Boundary terms in a cluster bound for the Hubbard model on a chain with triangles and four sites per cell at n = 1

Spin-½ electrons move on an infinite one-dimensional lattice with sites A, B, C and D in each cell. Each cell's bonds, with the far end's cell offset in brackets, are of four types:
  α: A–B, A–D
  β: A–C, C–A(1)
  γ: B–D
  δ: C–C(1)
Coordination numbers are 4 for A and C, and 2 for B and D.

  H = −Σ_bonds t T_ij + Σ_sites U d_i,

with T_ij = Σ_σ (c†_iσ c_jσ + h.c.), n_i = n_i↑ + n_i↓ and d_i = n_i↑ n_i↓. Here t = 1 and U = 12. There is n = 1 electron per site, and e is the ground-state energy per site.

Take the cluster A0 C0 A1 B1 C1 D1, with sites numbered 1 to 6 in that order. Sites are named by position, so B1 is site B of cell 1. Which equalities between the means of equivalent operators raise its lower bound on e most, starting from equal weights?

Bounds are rounded outwards (lower ones down, upper ones up). Gaps and percentages come from the printed numbers.

Averaging a ground state over the lattice's symmetries keeps its energy and gives equivalent terms equal means. The equivalent sites are B ~ D. So if a cluster operator h has the same total coefficient, for each type of term, as one cell of H − μ Σ n_i, then 4e − 4μ = ⟨h⟩, which is at least the lowest level λ of h over all sectors of particle number and Sᶻ. Each bound has its own best μ, and a cluster's means refer to a mixture of the lowest states of h with the right density. The cluster has the bonds α 34 36, β 12 23 35, γ 46, δ 25. Equal weights give
  h = −(T_25 + T_34 + T_36 + T_46) − (2/3)(T_12 + T_23 + T_35) + 6(d_1 + d_2 + d_3 + d_5) + 12(d_4 + d_6) − μ[0.5(n_1 + n_2 + n_3 + n_5) + (n_4 + n_6)],
and e ≥ −0.3718 at μ ≈ 3.63. The largest sector has 400 states. Some of the means that should agree are (uncertified)
  d_1 0.012, d_3 0.049;
  T_12 0.419, T_23 0.195, T_35 0.249.

Upper bounds come from trial states. Uncorrelated sites, filled at random so as to minimize just the on-site terms, have energy 0. A Hartree–Fock state (local spins up to 0.49, a net spin of 0.05 per site) gives e ≤ −0.1853. Matrix-product states of bond dimension 16 and 40 give e ≤ −0.2454 and −0.2464. A gap is the distance from a lower bound to −0.2464, relative to the energy 0.2464 gained over the uncorrelated sites.

If operators F and G are equivalent in the lattice, a multiple of F − G may be added to h, and the best one forces ⟨F⟩ = ⟨G⟩. Below, operators are averaged over the permutations generated by (4 6). We write S_i for the spin at i, X_ij = Σ_σ (c†_iσ c_jσ + h.c.) n_i,−σ, Y_ij = Σ_σ (c†_iσ c_jσ + h.c.)(n_i,−σ − n_j,−σ)² and S_ij = ½ c†_i σ c_j + h.c. (σ being the Pauli matrices). For the five types of operator whose means disagree most, among simple ones on up to three orbitals, imposing just the most violated relation gives
  n_1 S_2·S_3 − n_3 S_1·S_2, with mean 0.255: e ≥ −0.3671;
  S_2·S_3 − S_1·S_2, with mean 0.253: e ≥ −0.3670;
  Y_12 − Y_23, with mean 0.231: e ≥ −0.3681;
  n_3 T_12 − n_1 T_23, with mean 0.229: e ≥ −0.3684;
  T_12 − T_23, with mean 0.224: e ≥ −0.3685.
Each step below makes such trials and keeps the best, reoptimizing all coefficients. An arrow is a translation, and ~ another symmetry.
step | F | G | their sites | ⟨F⟩, ⟨G⟩ before | both after | lower bound | its rise as a share of the starting gap
1 | S_2·S_3 | S_1·S_2 | C0 A1 ~ A0 C0 | 0.016, −0.237 | −0.095 | −0.3670 | 3.8%
2 | n_2 S_3·S_5 | n_5 S_2·S_3 | C0 A1 C1 ~ C1 C0 A1 | 0.087, −0.094 | −0.001 | −0.3639 | 2.5%
3 | n_2 d_3 | n_2 d_1 | C0 A1 ~ C0 A0 | 0.041, 0.001 | 0.019 | −0.3395 | 19%
4 | Y_12 | Y_35 | A0 C0 → A1 C1 | 0.211, 0.141 | 0.170 | −0.3383 | 1.0%
5 | n_1 n_2 | n_2 n_3 | A0 C0 ~ C0 A1 | 0.999, 0.961 | 0.984 | −0.3300 | 6.6%
6 | X_21 | X_23 | C0 A0 ~ C0 A1 | 0.143, 0.071 | 0.099 | −0.3271 | 2.3%
7 | X_32 | X_12 | A1 C0 ~ A0 C0 | 0.161, 0.103 | 0.133 | −0.3254 | 1.4%
8 | T_12 | T_23 | A0 C0 ~ C0 A1 | 0.228, 0.183 | 0.194 | −0.3222 | 2.6%
9 | n_4 T_23 | n_4 T_35 | B1 C0 A1 ~ B1 A1 C1 | 0.201, 0.179 | 0.191 | −0.3214 | 0.6%
10 | X_31 | X_13 | A1 A0 ~ A0 A1 | 0.003, −0.033 | −0.010 | −0.3209 | 0.4%
11 | n_5 T_34 | n_2 T_34 | C1 A1 B1 ~ C0 A1 B1 | 0.486, 0.473 | 0.483 | −0.3207 | 0.2%
12 | S_2·S_35 | S_5·S_23 | C0 A1 C1 ~ C1 C0 A1 | −0.039, −0.053 | −0.046 | −0.3205 | 0.2%
13 | n_2 n_4 n_6 | n_4 n_5 n_6 | C0 B1 D1 ~ B1 C1 D1 | 1.001, 0.993 | 0.997 | −0.3204 | 0.1%
14 | X_52 | X_25 | C1 C0 ~ C0 C1 | 0.545, 0.535 | 0.540 | −0.3202 | 0.2%
15 | S_1·S_23 | S_3·S_12 | A0 C0 A1 ~ A1 A0 C0 | 0.010, 0.007 | 0.009 | −0.3202 | 0%

At step 3 the largest mismatch, 0.054 between X_35 and X_12, would have gained 0.0011, against 0.0244 for the one kept. Steps 1, 2, 3, 4, 5, 6, 7, 9, 10, 11, 12, 13, 14 and 15 bring in operators that h did not contain. Rounded to three decimals, the final certificate, at μ = 3.769, adds to h
  0.156(S_2·S_3 − S_1·S_2) + 0.012(n_2 S_3·S_5 − n_5 S_2·S_3) + 5.772(n_2 d_3 − n_2 d_1) − 0.05(Y_12 − Y_35) + 1.895(n_1 n_2 − n_2 n_3) − 0.257(X_21 − X_23) + 0.628(X_32 − X_12) + 0.775(T_12 − T_23) + 0.361(n_4 T_23 − n_4 T_35) + 0.092(X_31 − X_13) + 0.249(n_5 T_34 − n_2 T_34) + 0.203(S_2·S_35 − S_5·S_23) + 0.633(n_2 n_4 n_6 − n_4 n_5 n_6) + 0.162(X_52 − X_25) + 0.017(S_1·S_23 − S_3·S_12).
With 0, 1, 2, … electrons the lowest levels are about 0.00, −5.51, −9.97, −13.26, −15.69, −16.357, −16.356, −16.356, −15.06, −11.07, −3.79, 5.40, 17.85. The proved minimum gives e ≥ [−16.3569 + 3.769 × 4]/4 ≥ −0.3203. A separate certificate, not shown, has less rounded coefficients, and its own minimum over all particle numbers gives −0.3202.

Optimizing the weights of H's terms imposes 6 relations and gives −0.3213. Whole families, with P_ij = c†_i↑ c†_i↓ c_j↓ c_j↑ + h.c. and R_kij = c†_k↑ c†_k↓ (c_i↓ c_j↑ + c_j↓ c_i↑) + h.c., add to that:
family | more relations | lower bound | share of that gap closed
+ X_ij | 8 | −0.3179 | 4.5%
+ n_i d_j | 8 | −0.3207 | 0.8%
+ n_i n_j | 3 | −0.3208 | 0.7%
+ n_k S_i·S_j | 8 | −0.3209 | 0.5%
+ Y_ij | 3 | −0.3209 | 0.5%
+ S_i·S_j | 3 | −0.3209 | 0.5%
+ d_k T_ij | 8 | −0.3210 | 0.4%
+ P_ij | 3 | −0.3210 | 0.4%
+ R_kij | 8 | −0.3211 | 0.3%
+ S_k·S_ij | 8 | −0.3211 | 0.3%
+ d_k S_i·S_j | 8 | −0.3212 | 0.1%
+ n_k T_ij | 8 | −0.3212 | 0.1%
+ the families on up to two orbitals together | 32 | −0.3175 | 5.1%
+ the families on up to three orbitals together | 82 | −0.3174 | 5.2%
The first eight families' largest mismatches at the optimized weights are X_31 −0.013 against X_13 −0.074; n_2 d_1 0.022 against n_5 d_3 0.020; n_1 n_2 0.990 against n_3 n_5 0.988; n_1 S_2·S_3 −0.006 against n_3 S_1·S_2 −0.045; Y_35 0.167 against Y_12 0.155; S_2·S_3 −0.003 against S_1·S_2 −0.043; d_1 T_23 0.012 against d_3 T_12 0.007; P_23 0.007 against P_12 0.005.
The families n_k n_i n_j, d_i d_j and T_ij, with six relations in all, gain next to nothing alone and have no row. The last row took 10 s from a warm start, and the 15 chosen relations reach 95% of its gain over their starting point.

The gap 0.0710 of the best bound splits among the terms of H by the difference of their uncertified means:
term | coefficient per site | mean in the bound | in the best trial state | part of the gap
d_i on A | 3 | 0.02746 | 0.02492 | −0.0076
d_i on B and D | 6 | 0.01296 | 0.01472 | 0.0106
d_i on C | 3 | 0.04352 | 0.02567 | −0.0536
T_ij on α bonds | −0.5 | 0.47807 | 0.16631 | 0.1559
T_ij on β bonds | −0.5 | 0.17444 | 0.40423 | −0.1149
T_ij on γ bonds | −0.25 | 0.01955 | 0.63413 | −0.1536
T_ij on δ bonds | −0.25 | 1.10756 | 0.17079 | 0.2342

Result: −0.3174 ≤ e ≤ −0.2464, a gap of 29%. The lower bound comes from adding the families on up to three orbitals together, by a separate certificate that is not shown. The best mean-field energy found, −0.1853, is too high by 0.0611 to 0.1321.